An exciton in a polarizable monolayer in a magnetic field

The Rytova–Keldysh attraction with screening length r₀ = 2 is v = ∫₀^∞ e^(−t) dt/√(r² + 4t²). In excitonic units the relative motion in the continuum plane has H = −½∇² + V, with V = −v + 0.0000125r² for equal masses and zero pseudomomentum in a field B = 0.01. Enclose E, the lowest level with angular momentum m = 1.

Bounds are rounded outwards (lower ones down, upper ones up), and coefficients so as to lower each tangent and raise the parabola. Gaps and percentages come from the printed numbers.

On radial functions, with measure r dr, H = −½(d²/dr² + (1/r)d/dr) + 0.5/r² + V. Near 0, v ≈ 0.5 ln(2.246/r) + 0.25r, and far out v ≈ 1/r − 4/r³. Since V ≥ −1/r, the Coulomb level with no nodes, n = 3/2, gives E ≥ −1²/(2·1.5²) = −2/9. V is convex in 1/r, so it lies above its tangent at r = 3.3, −0.0502 − 0.6852/r. Hence E ≥ −0.0502 − 0.6852²/(2·1.5²) ≥ −0.1546. V is concave in r², so it lies below the parabola −0.2612 + 0.003179r² that touches at r = 5. Its frequency is ω = √0.006358, so E ≤ −0.2612 + 2ω ≤ −0.1017.

The positive function ψ = r (r + 1.2)^(0.552) exp(−0.542r) has
  Hψ/ψ = V − 0.146882 + 0.123/r + 0.989184/(r + 1.2) + 0.123648/(r + 1.2)².
Interval arithmetic shows that this exceeds −0.1418 everywhere, so by Barta's theorem E does too.
Some values, each from the unrounded v:
r | r·v | V | tangent | parabola | Hψ/ψ
0.1 | 0.158 | −1.58 | −6.90 | −0.261 | 0.338
0.4 | 0.379 | −0.949 | −1.76 | −0.261 | −0.121
1 | 0.592 | −0.592 | −0.735 | −0.258 | −0.141
2 | 0.755 | −0.377 | −0.393 | −0.248 | −0.141
3 | 0.835 | −0.278 | −0.279 | −0.233 | −0.141
4 | 0.881 | −0.220 | −0.222 | −0.210 | −0.141
7 | 0.945 | −0.134 | −0.148 | −0.105 | −0.141
10 | 0.968 | −0.0956 | −0.119 | 0.0567 | −0.141
20 | 0.991 | −0.0445 | −0.0845 | 1.01 | −0.138

Temple's E ≥ ⟨H⟩ − variance/(ρ − ⟨H⟩) needs a floor ρ under all but one level of m = 1. The tangent at r = 7, with n = 5/2, gives −0.0101 − 0.87²/(2·2.5²) ≥ −0.0707. That is used as ρ. The trial φ = r (1 + 0.62r)exp(−0.62r) has Hφ = r (0.7688 − 0.119164r)exp(−0.62r) + Vφ, so ⟨H⟩ ≈ 0.0961 − 0.2375 + 0.0003 = −0.1411, the first term being kinetic, with variance 1.43e-4. Subtracting 1.43e-4/0.0704 gives E ≥ −0.1432.

Lehmann's and Ritz's bounds from r (1 + αr)exp(−αr), with a geometric sequence of α chosen afresh in each row. The moments (uncertified) are Ritz's, and the variance is that of the mixture with the highest Temple bound. Gaps are relative to the last ⟨v⟩.
functions | first α | ratio | ⟨r⟩ | ⟨v⟩ | variance | lower | upper | gap/⟨v⟩ | seconds, given the α
1 | 0.62 | – | 4.35 | 0.237 | 1.4e-4 | −0.1432 | −0.1410 | 0.0094 | 0.01
2 | 0.63 | 3 | 4.27 | 0.242 | 2.7e-5 | −0.14144 | −0.14105 | 0.0017 | 0.02
3 | 0.63 | 1.3 | 4.43 | 0.236 | 1.1e-5 | −0.14143 | −0.14127 | 6.8e-4 | 0.02
5 | 0.3 | 2 | 4.45 | 0.236 | 5.2e-7 | −0.1413090 | −0.1413017 | 3.1e-5 | 0.02
8 | 0.5 | 1.3 | 4.46 | 0.235 | 8.4e-8 | −0.1413059 | −0.1413046 | 5.5e-6 | 0.04
12 | 0.4 | 1.3 | 4.46 | 0.235 | 4.0e-9 | −0.141304789 | −0.141304737 | 2.2e-7 | 0.05

So −0.141304789 ≤ E ≤ −0.141304737. Half of the variance comes from r < 0.74 with one function, and from r < 0.17 with 12. Relative to ⟨v⟩, the earlier lower bounds fall short of the best upper one by 34% (Coulomb), 5.7% (tangent) and 0.21% (Barta).

Varying B:
B | tangent | parabola | lower | upper
0.0035 | −0.1547 | −0.102 | −0.14158 | −0.14156
0.007 | −0.1546 | −0.1019 | −0.14147 | −0.14145
0.01 | −0.1546 | −0.1017 | −0.14131 | −0.14130
0.014 | −0.1544 | −0.1014 | −0.14102 | −0.14101
0.028 | −0.1536 | −0.0996 | −0.13929 | −0.13928